Young-diagram inequalities for an SU(5) strip with two sites and two triangles per cell

For each n ∈ ℤ, the sites aₙ and bₙ have five states (colours), P swaps two sites, and

H = Σₙ [P(aₙ, bₙ) + P(aₙ, aₙ₊₁) + P(aₙ, bₙ₊₁) + P(bₙ, aₙ₊₁)].

Bound the ground-state energy per cell, e, in exact rationals.

Bounds are rounded outwards (lower ones down, upper ones up). The gap and percentages come from the printed bounds.

Averaged over n, let x = ⟨P(aₙ, bₙ)⟩, y = ⟨P(aₙ, aₙ₊₁)⟩ and z = ⟨P(aₙ, bₙ₊₁) + P(bₙ, aₙ₊₁)⟩/2, so that e = x + y + 2z. A block here is two groups of sites, with one coupling inside each and one between them. The sum P(A) of all swaps in a group equals Σ(column − row) over the boxes of its Young diagram, which has at most five rows and is written by row lengths. The swaps across are P(A; B) = P(A ∪ B) − P(A) − P(B), and α⊗β → γ gives the diagrams of A, B and A ∪ B. A block's lowest level, averaged over its images under the lattice's symmetries, is a linear inequality on the means, and a linear program combines these.

Single bonds give x ≥ −1, y ≥ −1 and z ≥ −1, so e ≥ −1 − 1 − 2 = −4. Such blocks of three, four or five gain nothing in x, y and z alone.

Blocks of up to six sites:
- 2P(a₁, a₂; b₁) − P(a₁, a₂) is least for [11]⊗[1] → [111], at 2(−3 + 1) − (−1) = −3, tied with [2]⊗[1] → [21], so 2x − y + 2z ≥ −3.
- P(a₁, b₁, b₂, a₃, b₃; a₂) is least for [2111]⊗[1] → [21111], at −9 + 5 = −4, so x + 2y + 2z ≥ −4 (the last optimum had −5).
Then e = (1/5)(2x − y + 2z) + (3/5)(x + 2y + 2z) + (2/5)z ≥ −3/5 − 12/5 − 2/5 = −17/5 = −3.4. An optimal point is x = −4/5, y = −3/5, z = −1.

Bring in the uncoupled p = ⟨P(aₙ, aₙ₊₂)⟩, which must cancel in the end:
- 3P(a₁, a₂, a₃; b₂) − P(a₁, a₂, a₃) is least for [111]⊗[1] → [1111], at 3(−6 + 3) − (−3) = −6, tied with [21]⊗[1] → [211] and [3]⊗[1] → [31], so 3x − 2y + 6z − p ≥ −6.
- P(a₁, b₂, b₃, a₄; a₂, a₃) − P(a₂, a₃) is least for [1111]⊗[2] → [21111], at (−9 + 6 − 1) − 1 = −5, tied with [211]⊗[11] → [21111], [211]⊗[2] → [2211] and [22]⊗[2] → [222], so 2x + y + 2z + 2p ≥ −5.
- 2P(a₁, a₃; b₂) − P(a₁, a₃) is least for [11]⊗[1] → [111], at 2(−3 + 1) − (−1) = −3, tied with [2]⊗[1] → [21], so 4z − p ≥ −3.
Then e = (17/30)(x + 2y + 2z) + (1/10)(3x − 2y + 6z − p) + (1/15)(2x + y + 2z + 2p) + (1/30)(4z − p) ≥ −34/15 − 3/5 − 1/3 − 1/10 = −33/10 = −3.3. An optimal point is x = −9/10, y = −7/10, z = −17/20, p = −2/5.

Bring in the uncoupled q = ⟨P(bₙ, bₙ₊₁)⟩ and r = ⟨P(bₙ, bₙ₊₂)⟩, which must cancel in the end:
- P(a₁, b₂, b₃; b₁, a₂, a₃) is least for [111]⊗[21] → [21111], at −9 + 3 − 0 = −6, tied with [21]⊗[111] → [21111], so 3x + y + 2z + p + q + r ≥ −6.
- 3P(b₁, b₂, b₃; a₂) − P(b₁, b₂, b₃) is least for [111]⊗[1] → [1111], at 3(−6 + 3) − (−3) = −6, tied with [21]⊗[1] → [211] and [3]⊗[1] → [31], so 3x + 6z − 2q − r ≥ −6.
- 2P(b₁, b₃; a₂) − P(b₁, b₃) is least for [11]⊗[1] → [111], at 2(−3 + 1) − (−1) = −3, tied with [2]⊗[1] → [21], so 4z − r ≥ −3.
Then e = (1/2)(x + 2y + 2z) + (1/24)(3x − 2y + 6z − p) + (1/12)(3x + y + 2z + p + q + r) + (1/24)(3x + 6z − 2q − r) + (1/24)(4z − p) + (1/24)(4z − r) ≥ −2 − 1/4 − 1/2 − 1/4 − 1/8 − 1/8 = −13/4 = −3.25. An optimal point is x = −1, y = −3/4, z = −3/4, p = 0, q = −3/4, r = 0.

All two-group blocks of up to six among seven consecutive sites (ordered a₁, b₁, a₂, …), with 10 unknowns, stay at −13/4. The uncoupled p, q and r were picked with hindsight, by trying subsets of the means in this program's certificate.

From above, take products of antisymmetrized blocks. A swap is −1 inside one, and between blocks its mean is the chance of equal colours. Periods of 1, 2, 3, 4 and 5 cells were searched.
- Single sites, repeated every two cells: give colour 1 to a₁, colour 2 to b₁, b₂ and colour 3 to a₂. Then x = 0, y = 0 and z = 0, so e ≤ 0.
- Pairs, repeated every two cells: antisymmetrize a₁b₁ in colours {1, 2} and a₂b₂ in colours {3, 4}. Then x = −1, y = 0 and z = 0, so e ≤ −1.
- Up to five sites, repeated every five cells: antisymmetrize a₁b₁a₂b₂a₃ in a singlet and b₃a₄b₄a₅b₅ in a singlet. Then x = (−4×1 + 1/5)/5 = −19/25, y = (−3×1 + 2×1/5)/5 = −13/25 and z = (−6×1 + 4×1/5)/10 = −13/25, so e ≤ −58/25 = −2.32.

Numerically, weighted clusters of 7 sites certify e ≥ −3.118 (0.2 s), and a matrix-product state of bond dimension 32 certifies e ≤ −2.645 (15 s). The gap between the rational bounds −13/4 and −58/25 is 0.930, about 27% of the best upper bound's depth below the infinite-temperature energy of 0.8.

The matrix-product state has x = −0.988, y = −0.573, z = −0.542, p = 0.150, q = −0.503 and r = 0.239 (uncertified).

With coupling J on the z bonds, e = x + y + 2Jz. Keep to coupled pairs. Other blocks then matter too:
- 2P(b₁, a₂; a₁) − P(b₁, a₂) is least for [11]⊗[1] → [111], at 2(−3 + 1) − (−1) = −3, tied with [2]⊗[1] → [21], so 2x + 2y − z ≥ −3.

J | optimal x, y, z | e ≥
0 to 1/2 | −1, −5/6, −2/3 | −11/6 − (4/3)J
1/2 to 4/5 | −1, −2/3, −5/6 | −5/3 − (5/3)J
4/5 to 4 | −4/5, −3/5, −1 | −7/5 − 2J